Rydberg blockade on an 8-site patch of the honeycomb lattice, at detuning Δ = −1

8 atoms sit on a triangular grid of spacing 1 (dots are empty):
   1   .
 2   .   3
   4   5
 6   .   7
   8   .
A radius of 1.3 blockades 7 pairs: 1–2, 2–4, 3–5, 4–5, 4–6, 5–7, 6–8. No such pair may be doubly excited. In units of half the Rabi frequency, H = −Σ σˣᵢ − Δk on the allowed configurations, where k counts excited atoms and Δ = −1. Bound the lowest energy E₀.

Bounds, including those on Hψ/ψ, ⟨k⟩ and the cliques' levels, are rounded outwards (lower ones down, upper ones up). Widths come from the printed bounds.

Keeping the blockade only inside the cliques {1,2}, {3,5}, {4}, {6,8}, {7} enlarges the space, which can only lower the energy. Each clique is then a superatom whose drive grows as √size, with lowest level −(−1 + √(1 + 4×2))/2 = −1 and −(−1 + √(1 + 4×1))/2 > −0.619, so E₀ ≥ −3×1 − 2×0.619 = −4.238.

Off-diagonal elements are ≤ 0, so E₀ ≥ min Hψ/ψ for any ψ > 0 (Barta). The N(k) configurations with k excitations leave at most F(k) atoms free to be excited. Take ψ = 0.55ᵏ. Then Hψ/ψ (last column) is lowest for an excited set that leaves the most free:
k | N | such a set | its free atoms | F | −k/0.55 + k − 0.55F ≥
0 | 1 | {} | {1…8} | 8 | −4.4
1 | 8 | {1} | {3…8} | 6 | −4.12
2 | 21 | {3,7} | {1,2,4,6,8} | 5 | −4.39
3 | 22 | {1,3,7} | {4,6,8} | 3 | −4.11
4 | 8 | {1,3,4,7} | {8} | 1 | −3.83
5 | 1 | {1,3,4,7,8} | {} | 0 | −4.1
So this ψ gives E₀ ≥ −4.40. From above, ψ = 0.5ᵏ weights the rows by N×0.25ᵏ ≈ 1, 2, 1.31, 0.344, 0.0313, 0.000977. The unrounded weights give ⟨k⟩ ≥ 1.234, so E₀ ≤ −(−1 + 2/0.5)⟨k⟩ ≤ −3.70.

Now let ψ be any function of k. Barta gives E₀ ≥ −4.24 if every ratio r(k) = ψ(k+1)/ψ(k) has F(k)r(k) ≤ 4.24 + k − k/r(k−1). Rounding each down:
  r(0) = 4.24/8 → 0.53
  r(1) = (4.24 + 1 − 1/0.53)/6 → 0.558
  r(2) = (4.24 + 2 − 2/0.558)/5 → 0.531
  r(3) = (4.24 + 3 − 3/0.531)/3 → 0.53
  r(4) = (4.24 + 4 − 4/0.53)/1 → 0.692
and finally 4.24 + 5 − 5/0.692 ≈ 2.0 ≥ 0. This is a tridiagonal eigenproblem with squared off-diagonals (k+1)F(k) = 8, 12, 15, 12, 5. Rayleigh's upper bound replaces F(k) by its mean (k+1)N(k+1)/N(k), giving 8, 2²×21/8 ≈ 10.5, 3²×22/21 ≈ 9.43, 4²×8/22 ≈ 5.82, 5²×1/8 ≈ 3.13.

Or each excited atom brings its own factor:
atoms | neighbours | factor | true occupation ≈
1, 8 | 1: {2} | 0.54 | 0.19
3, 7 | 3: {5} | 0.57 | 0.22
2, 6 | 2: {1,4} | 0.44 | 0.11
4 | 4: {2,5,6} | 0.54 | 0.12
5 | 5: {3,4,7} | 0.4 | 0.06
Of the 61 configurations, none is worse than the first of these three:
  {2,6} excited, {3,5,7} free: 2 − 2/0.44 − 2×0.57 − 0.4 ≥ −4.086
  {1,3,4,7,8} excited, none free: 5 − 3/0.54 − 2/0.57 ≥ −4.065
  {2,3,6,7} excited, none free: 4 − 2/0.44 − 2/0.57 ≥ −4.055
So E₀ ≥ −4.086, against −4.40 with one factor.

Barta's and Rayleigh's bounds, each optimized separately, with parameters counted after symmetry and widths relative to the 3.7557 that driving provably gains:
  ψ(k), from the two tridiagonal eigenvalues (5 parameters): [−4.2333, −3.7086], 14%
  a factor per excited atom (5 parameters): [−4.0459, −3.7523], 7.8%
  × a function of k (9 parameters): [−3.8882, −3.7531], 3.6%
  × a factor per free atom (12 parameters): [−3.7752, −3.7556], 0.52%
  × pair factors at distance 2 in the blockade graph (16 parameters): [−3.7653, −3.7557], 0.26%
  eigenvector (all 61 configurations): [−3.7558, −3.7557]

Eigenvectors also give E₀ ≥ −3.4651 at Δ = −1.25 and −4.0864 at −0.75. By concavity in Δ, the ground state's ⟨k⟩ lies between 4(3.7557 − 3.4651) = 1.1624 and 4(4.0864 − 3.7557) = 1.3228.